Is there a gap in a chain of 4 species with biased exchange?

Each site of an infinite chain has the states |0⟩, |1⟩, |2⟩, |3⟩, and H = Σhᵢ, where hᵢ acts on 2 consecutive sites as P₁ + P₂ + P₃ + 2P₄ + P₅ + P₆, with orthogonal projectors on
P₁: |01⟩ − 3|10⟩
P₂: |02⟩ − 4|20⟩
P₃: |03⟩ − 4|30⟩
P₄: |12⟩ − 3|21⟩
P₅: 2|13⟩ − 3|31⟩
P₆: |23⟩ − 2|32⟩
Bound Δ, the infimum of the positive spectrum over all finite defects and domain walls between zero-energy states.

All bounds are rounded outwards (lower ones down, upper ones up). The factor after “at least” comes from the printed bounds, and is rounded down.

The moves conserve the counts N(1), N(2) and N(3). Up to period 3, the repeating patterns on which no term acts are 0, 1, 2 and 3.

Upper bounds. H maps a finite defect in such patterns only to other shapes and positions of it, and any positive level among these is at least Δ (z is the Bloch phase per step, tried at ±1). A search of hundreds of defects for low levels gave these examples:
- …000 2 000… only hops, in steps of 1. On it 17H = 17 − 4z − 4z⁻¹. At z = 1 this is 9/17.
- …000 1 000… only hops, in steps of 1. On it 10H = 10 − 3z − 3z⁻¹. At z = 1 this is 2/5.
- …111 3 111… only hops, in steps of 1. On it 13H = 13 − 6z − 6z⁻¹. At z = 1 this is 1/13.

On 3 sites, h₁+h₂ splits the strings on which it acts into connected classes. Those with the lowest nonzero levels are:
001 010 100 (and 1 more with this spectrum): [[1,−3,0], [−3,10,−3], [0,−3,9]]/10, eigenvalues 0, 7/10, 13/10
002 020 200 (and 3 more with this spectrum): [[1,−4,0], [−4,17,−4], [0,−4,16]]/17, eigenvalues 0, 13/17, 21/17
012 021 102 120 201 210: [[51,−102,−51,0,0,0], [−102,316,0,0,−40,0], [−51,0,163,−40,0,0], [0,0,−40,194,0,−102], [0,−40,0,0,177,−51], [0,0,0,−102,−51,459]]/170, eigenvalues 0, 0.762, 0.935, 1.24, 2.11, …
013 031 103 130 301 310: [[901,−1020,−663,0,0,0], [−1020,1660,0,0,−520,0], [−663,0,2119,−520,0,0], [0,0,−520,2760,0,−1020], [0,−520,0,0,2301,−663], [0,0,0,−1020,−663,3519]]/2210, characteristic polynomial x(x − 2)(442x² − 884x + 413)², eigenvalues 0, 0.744 (×2), 1.26 (×2), 2
113 131 311 (and 1 more with this spectrum): [[4,−6,0], [−6,13,−6], [0,−6,9]]/13, eigenvalues 0, 7/13, 19/13
123 132 213 231 312 321: [[26,−26,−39,0,0,0], [−26,72,0,0,−30,0], [−39,0,137,−30,0,0], [0,0,−30,58,0,−26], [0,−30,0,0,58,−39], [0,0,0,−26,−39,169]]/65, eigenvalues 0, 0.515, 0.701, 1.49, 2.41, …
223 232 322 (and 1 more with this spectrum): [[1,−2,0], [−2,5,−2], [0,−2,4]]/5, eigenvalues 0, 3/5, 7/5

Lower bounds. Let εₘ be the least nonzero level of m consecutive terms with open ends. Terms more than 1 apart commute, so their products are ≥ 0, and ‖h‖ ≤ 2. Squaring the block and adding its translates, as Knabe did, then gives Δ ≥ (mεₘ − 2)/(m − 1), which no length below makes positive. A semidefinite program also finds a γ for which H² − γH splits into positive m-term pieces and positive distant products, so Δ ≥ γ.
m | largest matrix | εₘ ≥ | in the class of | unknowns in the program | γ | seconds
2 | 6 | 0.5154 | 123 | 6 | 0.0769230 | 0.06
3 | 24 | 0.3290 | 1123 | – | not run | 0.02
4 | 60 | 0.2405 | 11123 | – | not run | 0.07
5 | 180 | 0.1918 | 111123 | – | not run | 0.4

A short certificate, checked exactly, is M = {h₁,h₂} + ΣᵢΣ_P aᵢ(P) g(P) Pᵢ ≥ 0, where h = Σg(P) P:
projector | g | a₁, a₂ | g − Σa
P₁, P₂, P₃ | 1 | 1/2, 11/26 | 1/13
P₄ | 2 | 3/2, 11/26 | 1/13
P₅ | 1 | 6/13, 6/13 | 1/13
P₆ | 1 | 1/3, 23/39 | 1/13
The anticommutators have total weight 1 at distance 1, as in H², and farther terms commute and have products ≥ 0. So the translates of M add up to at most H² − (1/13)H, and Δ ≥ 1/13. On each class of connected states on which a term acts, M is
001 010 100 (and 1 more with this spectrum): [[55,−204,117], [−204,794,−546], [117,−546,585]]/1300, characteristic polynomial x(65000x² − 71700x + 7189), eigenvalues 0, 0.112, 0.992
002 020 200 (and 3 more with this spectrum): [[187,−852,416], [−852,4045,−2548], [416,−2548,3536]]/7514, eigenvalues 0, 0.171, 0.863
012 021 102 120 201 210: eigenvalues 0, 0.150, 0.169, 0.871, 1.51, …
013 031 103 130 301 310: eigenvalues 0, 0.151, 0.165, 0.903, 0.924, …
023 032 203 230 302 320: eigenvalues 0, 0.171, 0.229, 0.863, 0.959, …
112 121 211 (and 1 more with this spectrum): [[55,−243,234], [−243,1158,−1287], [234,−1287,1755]]/650, eigenvalues 0, 0.231, 4.34
113 131 311 (and 1 more with this spectrum): [[24,−60,36], [−60,150,−90], [36,−90,54]]/169, eigenvalues 0 (×2), 228/169
123 132 213 231 312 321: eigenvalues 0, 0.00919, 0.0191, 1.49, 4.12, …
223 232 322 (and 1 more with this spectrum): [[115,−308,156], [−308,837,−442], [156,−442,260]]/975, characteristic polynomial x(24375x² − 30300x + 749), eigenvalues 0, 0.0252, 1.22

The certificate meets the last defect's level, so Δ = 1/13 exactly. The level ε₅ exceeds Δ by a factor of at least 2.4.